Nine particles with springs and Coulomb repulsion: the lowest level of each permutation symmetry

Nine particles of equal mass move in the three-dimensional continuum at zero total momentum, with H = Σpᵢ²/2m + Σv(rᵢⱼ) over 36 pairs and v(r) = r² + 0.5/r. Units are ħ = m = 1. Functions of their positions are sorted by Young diagrams, from the symmetric [9] to the antisymmetric [1,1,1,1,1,1,1,1,1]. Bound the bottom E of the spectrum for each diagram with at most four rows. Which orderings follow?

Bounds and ranges are rounded outwards (lower ends down, upper ends up). Gaps come from the printed numbers.

Pairs. At zero total momentum H is the sum over pairs of ap² + v with a = 2/9 (Hall–Post), so an even pair is above that operator's lowest even level, and an odd pair above its lowest odd one. These are at least 2.160 and 2.885. On average, even pairs outnumber odd ones by the diagram's content, Σ(column − row).
Stars. H is also half the sum, over each choice of a central particle, of the others moving independently around it in ap² + v with a = 1/8 (Lévy-Leblond). They must fill its levels as if each column of the diagram were one kind of fermion. Let Fₙ be the sum of the lowest n states; labels such as 1p count the levels within a partial wave. A column of length n then contributes [(9 − n)Fₙ + nFₙ₋₁]/2. The lowest states are at or above 1.885 (1s) and 2.367 (1p ×3).
diagram | content | even, odd pairs | pairs: E ≥
[9] | 36 | 36, 0 | 77.7
[8,1] | 27 | 31.5, 4.5 | 81.0
[7,2] | 20 | 28, 8 | 83.5
[7,1,1] | 18 | 27, 9 | 84.2
[6,3] | 15 | 25.5, 10.5 | 85.3
[6,2,1] | 12 | 24, 12 | 86.4
[6,1,1,1] | 9 | 22.5, 13.5 | 87.5
[5,4] | 12 | 24, 12 | 86.4
[5,3,1] | 8 | 22, 14 | 87.9
[5,2,2] | 6 | 21, 15 | 88.6
[5,2,1,1] | 4 | 20, 16 | 89.3
[4,4,1] | 6 | 21, 15 | 88.6
[4,3,2] | 3 | 19.5, 16.5 | 89.7
[4,3,1,1] | 1 | 18.5, 17.5 | 90.4
[4,2,2,1] | −1 | 17.5, 18.5 | 91.1
[3,3,3] | 0 | 18, 18 | 90.8
[3,3,2,1] | −3 | 16.5, 19.5 | 91.8
[3,2,2,2] | −6 | 15, 21 | 92.9
Stars beat pairs for none of these; for [3,2,2,2] they give 5 F₄ + 4 F₃ + 4 F₁ ≥ 78.9.

Upper bounds come from one determinant for each column, a product that has exactly that symmetry because the columns fill nested sets of oscillator orbitals, the lowest being exp(−r²/2s), filled in the order x, y, z, xx, xy, xz, yy, …. With Q quanta, their internal kinetic energy is (Q + 12)/2s, and their potential energy is a sum of Talmi integrals Iₖ, the means of v in the densities r²ᵏ exp(−r²/2s). As v is convex in r², any tangent α + λr² lies below it, and that solvable problem bounds E from the same side (envelope theory). The gap to the best lower bound is relative to the trial state's kinetic energy.
diagram | Q | ⟨V⟩ | s | E ≤ | envelope: E ≥ | gap
[9] | 0 | 36I₀ | 0.304 | 78.7 | 71.2 | 5.1%
[8,1] | 1 | (63/2)I₀ + (9/2)I₁ | 0.296 | 81.9 | 74.8 | 4.1%
[7,2] | 2 | (111/4)I₀ + (15/2)I₁ + (3/4)I₂ | 0.289 | 85.3 | 78.4 | 7.4%
[7,1,1] | 2 | 27I₀ + 9I₁ | 0.289 | 85.2 | 78.4 | 4.1%
[6,3] | 3 | (99/4)I₀ + 9I₁ + (9/4)I₂ | 0.284 | 88.7 | 82.1 | 13%
[6,2,1] | 3 | (47/2)I₀ + (23/2)I₁ + I₂ | 0.284 | 88.5 | 82.1 | 8.0%
[6,1,1,1] | 3 | (45/2)I₀ + (27/2)I₁ | 0.283 | 88.4 | 82.1 | 3.4%
[5,4] | 4 | (45/2)I₀ + 9I₁ + (9/2)I₂ | 0.28 | 92.2 | 85.8 | 20%
[5,3,1] | 4 | (83/4)I₀ + (25/2)I₁ + (11/4)I₂ | 0.279 | 92.0 | 85.8 | 14%
[5,2,2] | 4 | 20I₀ + 14I₁ + 2I₂ | 0.279 | 91.9 | 85.8 | 12%
[5,2,1,1] | 4 | (77/4)I₀ + (31/2)I₁ + (5/4)I₂ | 0.279 | 91.7 | 85.8 | 8.4%
[4,4,1] | 5 | (75/4)I₀ + 12I₁ + (21/4)I₂ | 0.275 | 95.5 | 89.5 | 19%
[4,3,2] | 5 | (35/2)I₀ + (29/2)I₁ + 4I₂ | 0.275 | 95.3 | 89.5 | 18%
[4,3,1,1] | 5 | (67/4)I₀ + 16I₁ + (13/4)I₂ | 0.275 | 95.2 | 89.5 | 16%
[4,2,2,1] | 5 | 16I₀ + (35/2)I₁ + (5/2)I₂ | 0.275 | 95.1 | 89.5 | 13%
[3,3,3] | 6 | 15I₀ + 15I₁ + 6I₂ | 0.271 | 98.8 | 93.3 | 17%
[3,3,2,1] | 6 | (55/4)I₀ + (35/2)I₁ + (19/4)I₂ | 0.271 | 98.6 | 93.3 | 16%
[3,2,2,2] | 6 | (51/4)I₀ + (39/2)I₁ + (15/4)I₂ | 0.271 | 98.4 | 93.3 | 15%

What follows. The bounds order 98 of the 153 pairs of diagrams, through chains of these steps: [9] is below [8,1]; [8,1] is below [7,2] and [7,1,1]; [7,2] is below [6,2,1], [6,1,1,1], [5,4] and [5,3,1]; [7,1,1] is below [6,3], [6,2,1], [6,1,1,1], [5,4] and [5,3,1]; [6,3] is below [5,2,1,1], [4,4,1], [4,3,2], [4,3,1,1] and [4,2,2,1]; [6,2,1] and [6,1,1,1] are below [5,2,2], [5,2,1,1], [4,4,1], [4,3,2], [4,3,1,1] and [4,2,2,1]; and more. Among them are [7,1,1] < [6,3], [7,1,1] < [5,4] and [6,1,1,1] < [5,2,2], where neither diagram comes from the other by moving boxes downwards. The step from [9] to [8,1] costs between 2.3 and 4.2.